Cutting o-xylylene into fragments: lower bounds in the Hubbard model

The molecule is C₈H₈, with the SMILES C=C1C=CC=CC1=C. Its eight carbons, numbered in that order, have one π orbital each, and the eight bonds are 1–2–…–8 and 2–7. The Hamiltonian is H = −t Σ hᵢⱼ + U Σ nᵢ↑nᵢ↓, where hᵢⱼ = Σσ (c†ᵢσ cⱼσ + h.c.) hops along a bond. Here t = 1 and U = 4, so energies are in units of t.

We bound E₀, the lowest energy of this finite lattice model with eight π electrons, using interacting pieces of at most six atoms.

Bounds are rounded outwards (lower ones down, upper ones up). Gaps and percentages come from the printed numbers.

From above, the best determinant found, which breaks spin symmetry with |n↑ − n↓| up to 0.89, gives −3.713 and a Lanczos vector of spin 0 over 4900 determinants gives E₀ ≤ −4.573, with a hopping energy of −7.73. For a lower bound, put xᵢ = nᵢ − 1 and qᵢ = xᵢ²/2. Since Σxᵢ = 0, the on-site terms equal 4Σqᵢ. If H is cut into pieces, E₀ is at least the sum of their lowest eigenvalues, each taken over all electron numbers N and spins S (Anderson's bound).

Start with the bonds. Each term is shared equally among those of the eight pieces that contain it. Like pieces share a row.

piece | how many | N, S | energy ≥
−h₁₂ + 4q₁ + (4/3)q₂ | 2 | 2, 0 | −1.0704
−h₂₃ + (4/3)q₂ + 2q₃ | 2 | 2, 0 | −1.3334
−h₂₇ + (4/3)(q₂ + q₇) | 1 | 2, 0 | −1.4416
−h₃₄ + 2(q₃ + q₄) | 3 | 2, 0 | −1.2361

So E₀ ≥ −2×1.0704 − 2×1.3334 − 1.4416 − 3×1.2361 = −9.9575. The pieces' ground states disagree: ⟨q₂⟩ is 0.111 in {1, 2} but 0.171 in {2, 7} (the symmetry-averaged trial state has 0.122). Moving a little of a term to the piece where it contributes the higher energy raises the sum.

The next table tunes the shares, then adds a free-electron piece that spans the whole graph (its minimum is −Σ|one-electron levels|), and then lets overlapping pieces trade terms Sᵢ·Sⱼ, xᵢxⱼ and longer hops that cancel in the sum. A piece that lies inside a larger one is dropped. A linking piece is a bond that those rings miss, with its neighbours if that makes at most six.

pieces | how many | atoms in each | equal | tuned | free piece | trades | gap/hopping energy | seconds
bonds | 8 | 2 | −9.958 | −9.889 | −7.955 | −7.955 | 44% | 0.5
stars (an atom and its neighbours) | 6 | 3–4 | −5.989 | −5.202 | −5.202 | −5.196 | 8.1% | 0.9
connected triples | 10 | 3 | −6.596 | −5.958 | −5.944 | −5.899 | 17% | 1.5
hexagons with linking pieces | 3 | 4–6 | −5.572 | −4.811 | −4.811 | −4.761 | 2.4% | 5.7
connected sets of four | 13 | 4 | −6.530 | −5.066 | −5.066 | −4.929 | 4.6% | 4.3
bonds with all their neighbours | 6 | 4–6 | −5.798 | −4.937 | −4.937 | −4.852 | 3.6% | 7.2

For the hexagons with linking pieces, the three steps remove 76%, 0% and 5% of the equal shares' gap.

Here is a whole certificate on the hexagons with linking pieces, with the shares from the column “trades” rounded. One piece is left with no terms. Copies are images under the symmetry (1↔8, 2↔7, 3↔6, 4↔5). A piece's slack is its mean in the symmetry-averaged trial state less its bound.

piece | copies | N, S | energy ≥ | slack
−h₁₂ − 0.55h₂₃ − 0.5h₂₇ + 4q₁ + 3.85q₂ + 0.15q₃ + 0.1q₇ + 0.05x₂x₇ − 0.15x₃x₇ + 0.15S₂·S₃ + 0.1S₂·S₇ + 0.2S₃·S₇ | 2 | 3, 1/2 or 5, 1/2 | −1.253 | 0.070
−0.45(h₂₃ + h₆₇) − (h₃₄ + h₄₅ + h₅₆) + 0.05(q₂ + q₇) + 3.85(q₃ + q₆) + 4(q₄ + q₅) + 0.15(x₂x₆ + x₃x₇) − 0.1x₂x₇ − 0.15(S₂·S₃ + S₆·S₇) − 0.2(S₂·S₆ + S₂·S₇ + S₃·S₇) | 1 | 6, 1 | −2.267 | 0.059

So E₀ ≥ −2×1.253 − 2.267 = −4.773. The slacks of all copies add up to 0.199, which is this certificate's gap up to rounding, and 70% of that lies in the piece on {1, 2, 3, 7} and its image. The best entry in the table of all the cuts gives −4.761 ≤ E₀ ≤ −4.573.